Sum-rule bounds on the π polarizability of 2-hydroxyfuran

2-Hydroxyfuran, C₄H₄O₂, is the planar ring O–C(OH)–CH–CH–CH, numbered 1 to 5 in that order, with O6 on C2. The ring atoms lie on a circle in the yz plane, with z pointing from its centre to O1 and numbers increasing from +z towards +y, and outside bonds are radial (120° angles within substituents, O–H turned towards the next ring atom). It has O1–C2 = 1.32, C2–C3 = 1.39, C3–C4 = 1.43, C4–C5 = 1.37, C5–O1 = 1.36, C2–O6 = 1.33, O–H = 0.97 and C–H = 1.09 Å. Ĥ is the Coulomb Hamiltonian of 8 π electrons (36 more are frozen) in 6 orbitals: π₁² π₂² π₃² π₄² of Hartree–Fock (RHF) in cc-pVDZ, and the 2 virtual π combinations closest to the STO-3G space. Its rounded integrals define a finite-basis problem, not the continuum one. Energies are in Eh, with totals counted from E(RHF) = −303.493 Eh. The Fock levels are π₁ −0.668 (45% on O1), π₂ −0.565 (68% on O6), π₃ −0.390 (39% on C4), π₄ −0.289 (35% on C5), π₅ 0.266 (34% on C2) and π₆ 0.358 (35% on C4). Percentages are uncertified weights of orbitals on atoms and, below, of vectors in excitations i → a of the RHF determinant (only the largest are listed).

ψ is the lowest of 105 ¹A′ states (in Cs). An excited state n, at ω above it, has strength s = |⟨n|Z|ψ⟩|², where Z sums the electrons' coordinates. Bound α_zz = 2Σs/ω, and likewise α_yy, in atomic units, from the sums m_k = Σsωᵏ, which are expectation values in ψ, and a sharp floor under ω. Bounds are rounded outwards. Widths are taken from the printed bounds; other table entries, intermediate steps and diagnostics use unrounded values.

Z takes ψ into 104 excited ¹A′ states, as 47% π₃ → π₅ and 45% π₄ → π₆. The lowest (36% π₃ → π₅) has ω ≥ Δ = 0.321. Both ψ and Δ come from an untimed diagonalization, and are then verified. The sums are m₀ = 3.65043, m₁ = 1.74465, m₂ = 0.853591 and m₃ = 0.432276. Putting every ω at Δ gives Unsöld's α_zz ≤ 2m₀/Δ = 7.3009/0.321 ≈ 22.8. The mean is a₁ = m₁/m₀ = 0.47793, so by convexity α_zz ≥ 7.3009/0.47793 ≈ 15.27. With the variance b₁² = m₂/m₀ − a₁² ≈ 0.00542, the worst case is a 2×2 matrix with elements a₁, b₁ and a* that has one level at Δ. That needs a* = 0.321 + 0.00542/(0.47793 − 0.321) ≈ 0.3555, so α_zz ≤ 7.3009/(0.47793 − 0.00542/0.3555) ≈ 15.78. From m₃ the true element is a₂ ≈ 0.7520, and 7.3009/(0.47793 − 0.00542/0.7520) ≈ 15.509 is a lower bound again. In general the sums through m_2k fix k Lanczos steps, and α_zz = 2m₀/(a₁ − b₁²/(a₂ − b₂²/…)). As the derivatives of 1/ω alternate in sign, this is too low when cut off after a_k (Gauss), and too high when closed by the a* that puts a pole at Δ (Radau):
k | a_k | b_k | a* | α_zz ≥ | ≤ | width/middle
1 | 0.4779 | 0.07360 | 0.3555 | 15.27 | 15.78 | 3.3%
2 | 0.7520 | 0.2572 | 0.4878 | 15.509 | 15.563 | 0.35%
3 | 0.9440 | 0.4368 | 0.7392 | 15.534 | 15.545 | 0.071%
4 | 1.192 | 0.4944 | 0.8606 | 15.5398 | 15.5422 | 0.015%

The 4 steps take 0.3 ms. At k = 2, Gauss puts the rounded strengths 3.433 at 0.459 and 0.217 at 0.770, and Radau 0.223 at 0.321, 3.353 at 0.479 and 0.074 at 0.918. The uncertified spectrum's main lines are 0.208 at 0.359 (80% π₄ → π₅), 2.99 at 0.465 (47% π₃ → π₅) and 0.189 at 0.533 (40% π₂ → π₅). Radau's pole at Δ gives 8.9% of its bound, but the real level only 0.41% of α_zz. The upper side has 40% of the unrounded slack. The oscillator strengths sum to 2m₁ = 3.49, against 8 active electrons.

Y takes ψ into 104 excited ¹A′ states, as 62% π₄ → π₅, 18% π₃ → π₆ and 9.8% π₂ → π₆. The lowest (36% π₃ → π₅) has ω ≥ Δ = 0.321. Here m₀ = 2.905, so α_yy ≤ 5.811/0.321 ≈ 18.2, and then:
k | a_k | b_k | a* | α_yy ≥ | ≤ | width/middle
1 | 0.4466 | 0.1068 | 0.4119 | 13.01 | 13.88 | 6.5%
2 | 0.6527 | 0.3389 | 0.7979 | 13.54 | 13.70 | 1.2%
3 | 1.261 | 0.4243 | 0.7096 | 13.631 | 13.660 | 0.21%

By each table's last row, the difference α_zz − α_yy lies in [1.8798, 1.9112], and its sign is settled at k = 1. At a frequency ν < 0.321, 2/ω becomes 1/(ω − ν) + 1/(ω + ν). At k = 4, the ν² coefficient of α_zz lies in [73.17, 73.45], and α_zz(ν) in:
ν | k = 1 | k = 2 | k = 4
0.096 | [15.91, 16.61] | [16.201, 16.288] | [16.2461, 16.2520]
0.19 | [18.1, 19.9] | [18.63, 18.94] | [18.754, 18.795]
0.29 | [24.1, 39.5] | [25.5, 29.9] | [26.1, 27.6]